The curvature of the energy in N for hard-core bosons on a graph of six sites and twelve bonds

The bonds ⟨ij⟩ are 1–2, 1–3, 1–4, 2–3, 2–4, 2–5, 3–4, 3–5, 3–6, 4–5, 4–6, 5–6. N bosons, at most one to a site, have H = Σ [V nᵢnⱼ − t(bᵢ†bⱼ + bⱼ†bᵢ)]. With E(N) the lowest eigenvalue, is G = E(N + 1) + E(N − 1) − 2E(N) positive?
  (a) N = 2; t = 1; V = −1
  (b) N = 2; t = 2; V = 1

Bounds are rounded outwards (lower ones down, upper ones up). Percentages come from the rounded numbers as printed.

(a) Take N = 1. No off-diagonal element is positive, so by Perron–Frobenius some ground state is nonnegative and has every symmetry. Up to the site permutations (3 4) and (1 6)(2 5), the amplitudes (with their weights) are ψ₁ on 100000 (2), ψ₂ on 010000 (2), ψ₃ on 001000 (2). The weight w counts the configurations that share an amplitude. H is symmetric for the squared norm Σ wψ², and ⟨H⟩ = Σ wψ(Hψ)/Σ wψ². On the amplitudes, H acts as
  (Hψ)₁ = −ψ₂ − 2ψ₃
  (Hψ)₂ = −ψ₁ − ψ₂ − 2ψ₃
  (Hψ)₃ = −2ψ₁ − 2ψ₂ − ψ₃
For any positive ψ, the lowest level is a weighted average of the entry-by-entry ratios Hψ/ψ, as the overlap of ψ with that nonnegative ground state shows. So the least ratio is a lower bound (Barta), while ⟨H⟩ is an upper bound. ψ = (25, 31, 36) gives Hψ = (−103, −128, −148), with ratios of about −4.12, −4.13, −4.11. The least gives E(1) ≥ −128/31 ≥ −4.1291, and ⟨H⟩ = (−5150 − 7936 − 10656)/(1250 + 1922 + 2592) ≤ −4.1190.

Take N = 2. The amplitudes (with their weights) are ψ₁ on 110000 (2), ψ₂ on 101000 (4), ψ₃ on 100010 (2), ψ₄ on 100001 (1), ψ₅ on 011000 (4), ψ₆ on 010010 (1), ψ₇ on 001100 (1). Now
  (Hψ)₁ = −ψ₁ − 2ψ₂ − ψ₃ − 2ψ₅
  (Hψ)₂ = −ψ₁ − 2ψ₂ − ψ₃ − ψ₄ − ψ₅ − ψ₇
  (Hψ)₃ = −ψ₁ − 2ψ₂ − ψ₄ − 2ψ₅ − ψ₆
  (Hψ)₄ = −4ψ₂ − 2ψ₃
  (Hψ)₅ = −ψ₁ − ψ₂ − ψ₃ − 3ψ₅ − ψ₆ − ψ₇
  (Hψ)₆ = −2ψ₃ − 4ψ₅ − ψ₆
  (Hψ)₇ = −4ψ₂ − 4ψ₅ − ψ₇
ψ = (19, 22, 22, 18, 27, 24, 31) gives Hψ = (−139, −161, −159, −132, −199, −176, −227), with ratios of about −7.32, −7.32, −7.23, −7.33, −7.37, −7.33, −7.32. The least gives E(2) ≥ −199/27 ≥ −7.3704, and ⟨H⟩ = (−5282 − 14168 − 6996 − 2376 − 21492 − 4224 − 7037)/(722 + 1936 + 968 + 324 + 2916 + 576 + 961) ≤ −7.3277.

Take N = 3. The amplitudes (with their weights) are ψ₁ on 111000 (4), ψ₂ on 110010 (2), ψ₃ on 110001 (2), ψ₄ on 101100 (2), ψ₅ on 101010 (4), ψ₆ on 101001 (2), ψ₇ on 011100 (2), ψ₈ on 011010 (2). Now
  (Hψ)₁ = −4ψ₁ − ψ₂ − ψ₃ − ψ₄ − ψ₅ − ψ₇
  (Hψ)₂ = −2ψ₁ − 2ψ₂ − ψ₃ − 2ψ₅ − 2ψ₈
  (Hψ)₃ = −2ψ₁ − ψ₂ − 2ψ₃ − 2ψ₅ − 2ψ₆
  (Hψ)₄ = −2ψ₁ − 3ψ₄ − 2ψ₅ − 2ψ₆ − ψ₇
  (Hψ)₅ = −ψ₁ − ψ₂ − ψ₃ − ψ₄ − 3ψ₅ − ψ₆ − ψ₇ − ψ₈
  (Hψ)₆ = −2ψ₃ − 2ψ₄ − 2ψ₅ − 3ψ₆
  (Hψ)₇ = −2ψ₁ − ψ₄ − 2ψ₅ − 4ψ₇ − 2ψ₈
  (Hψ)₈ = −2ψ₂ − 2ψ₅ − 2ψ₇ − 4ψ₈
ψ = (29, 29, 27, 33, 33, 28, 40, 36) gives Hψ = (−278, −281, −263, −319, −321, −270, −389, −348), with ratios of about −9.59, −9.69, −9.74, −9.67, −9.73, −9.64, −9.725, −9.67. The least gives E(3) ≥ −263/27 ≥ −9.7408, and ⟨H⟩ = (−32248 − 16298 − 14202 − 21054 − 42372 − 15120 − 31120 − 25056)/(3364 + 1682 + 1458 + 2178 + 4356 + 1568 + 3200 + 2592) = −455/47 ≤ −9.6808.

Hence G ≥ −9.7408 − 4.1291 − 2·(−7.3277) = 0.7855 and G ≤ −9.6808 − 4.119 − 2·(−7.3704) = 0.941, a range of 18% of the uncertified numerical value 0.856. So G > 0, and at any chemical potential μ strictly between −3.1986 and −2.4131, E − μN is lower at N = 2 than at 1 or 3.

(b) Take N = 1. Up to the site permutations (3 4) and (1 6)(2 5), the amplitudes (with their weights) are ψ₁ on 100000 (2), ψ₂ on 010000 (2), ψ₃ on 001000 (2). Now
  (Hψ)₁ = −2ψ₂ − 4ψ₃
  (Hψ)₂ = −2ψ₁ − 2ψ₂ − 4ψ₃
  (Hψ)₃ = −4ψ₁ − 4ψ₂ − 2ψ₃
ψ = (25, 31, 36) gives Hψ = (−206, −256, −296), with ratios of about −8.24, −8.26, −8.22. The least gives E(1) ≥ −256/31 ≥ −8.2581, and ⟨H⟩ = (−10300 − 15872 − 21312)/(1250 + 1922 + 2592) ≤ −8.2380.

Take N = 2. The amplitudes (with their weights) are ψ₁ on 110000 (2), ψ₂ on 101000 (4), ψ₃ on 100010 (2), ψ₄ on 100001 (1), ψ₅ on 011000 (4), ψ₆ on 010010 (1), ψ₇ on 001100 (1). Now
  (Hψ)₁ = ψ₁ − 4ψ₂ − 2ψ₃ − 4ψ₅
  (Hψ)₂ = −2ψ₁ − ψ₂ − 2ψ₃ − 2ψ₄ − 2ψ₅ − 2ψ₇
  (Hψ)₃ = −2ψ₁ − 4ψ₂ − 2ψ₄ − 4ψ₅ − 2ψ₆
  (Hψ)₄ = −8ψ₂ − 4ψ₃
  (Hψ)₅ = −2ψ₁ − 2ψ₂ − 2ψ₃ − 3ψ₅ − 2ψ₆ − 2ψ₇
  (Hψ)₆ = −4ψ₃ − 8ψ₅ + ψ₆
  (Hψ)₇ = −8ψ₂ − 8ψ₅ + ψ₇
ψ = (25, 29, 35, 31, 34, 31, 38) gives Hψ = (−297, −355, −426, −372, −418, −381, −466), with ratios of about −11.88, −12.24, −12.17, −12, −12.29, −12.29, −12.26. The least gives E(2) ≥ −209/17 ≥ −12.2942, and ⟨H⟩ = (−14850 − 41180 − 29820 − 11532 − 56848 − 11811 − 17708)/(1250 + 3364 + 2450 + 961 + 4624 + 961 + 1444) ≤ −12.2059.

Take N = 3. The amplitudes (with their weights) are ψ₁ on 111000 (4), ψ₂ on 110010 (2), ψ₃ on 110001 (2), ψ₄ on 101100 (2), ψ₅ on 101010 (4), ψ₆ on 101001 (2), ψ₇ on 011100 (2), ψ₈ on 011010 (2). Now
  (Hψ)₁ = ψ₁ − 2ψ₂ − 2ψ₃ − 2ψ₄ − 2ψ₅ − 2ψ₇
  (Hψ)₂ = −4ψ₁ + 2ψ₂ − 2ψ₃ − 4ψ₅ − 4ψ₈
  (Hψ)₃ = −4ψ₁ − 2ψ₂ − ψ₃ − 4ψ₅ − 4ψ₆
  (Hψ)₄ = −4ψ₁ + 3ψ₄ − 4ψ₅ − 4ψ₆ − 2ψ₇
  (Hψ)₅ = −2ψ₁ − 2ψ₂ − 2ψ₃ − 2ψ₄ − 2ψ₆ − 2ψ₇ − 2ψ₈
  (Hψ)₆ = −4ψ₃ − 4ψ₄ − 4ψ₅
  (Hψ)₇ = −4ψ₁ − 2ψ₄ − 4ψ₅ + ψ₇ − 4ψ₈
  (Hψ)₈ = −4ψ₂ − 4ψ₅ − 4ψ₇ + ψ₈
ψ = (25, 31, 39, 29, 36, 34, 32, 30) gives Hψ = (−309, −380, −481, −357, −440, −416, −390, −366), with ratios of about −12.36, −12.26, −12.33, −12.31, −12.22, −12.24, −12.19, −12.2. The least gives E(3) ≥ −12.36, and ⟨H⟩ = (−30900 − 23560 − 37518 − 20706 − 63360 − 28288 − 24960 − 21960)/(2500 + 1922 + 3042 + 1682 + 5184 + 2312 + 2048 + 1800) ≤ −12.2621.

Hence G ≥ −12.36 − 8.2581 − 2·(−12.2059) = 3.7937 and G ≤ −12.2621 − 8.238 − 2·(−12.2942) = 4.0883, a range of 7.5% of the numerical value 3.914. So G > 0, and at any chemical potential μ strictly between −3.9478 and −0.1541, E − μN is lower at N = 2 than at 1 or 3.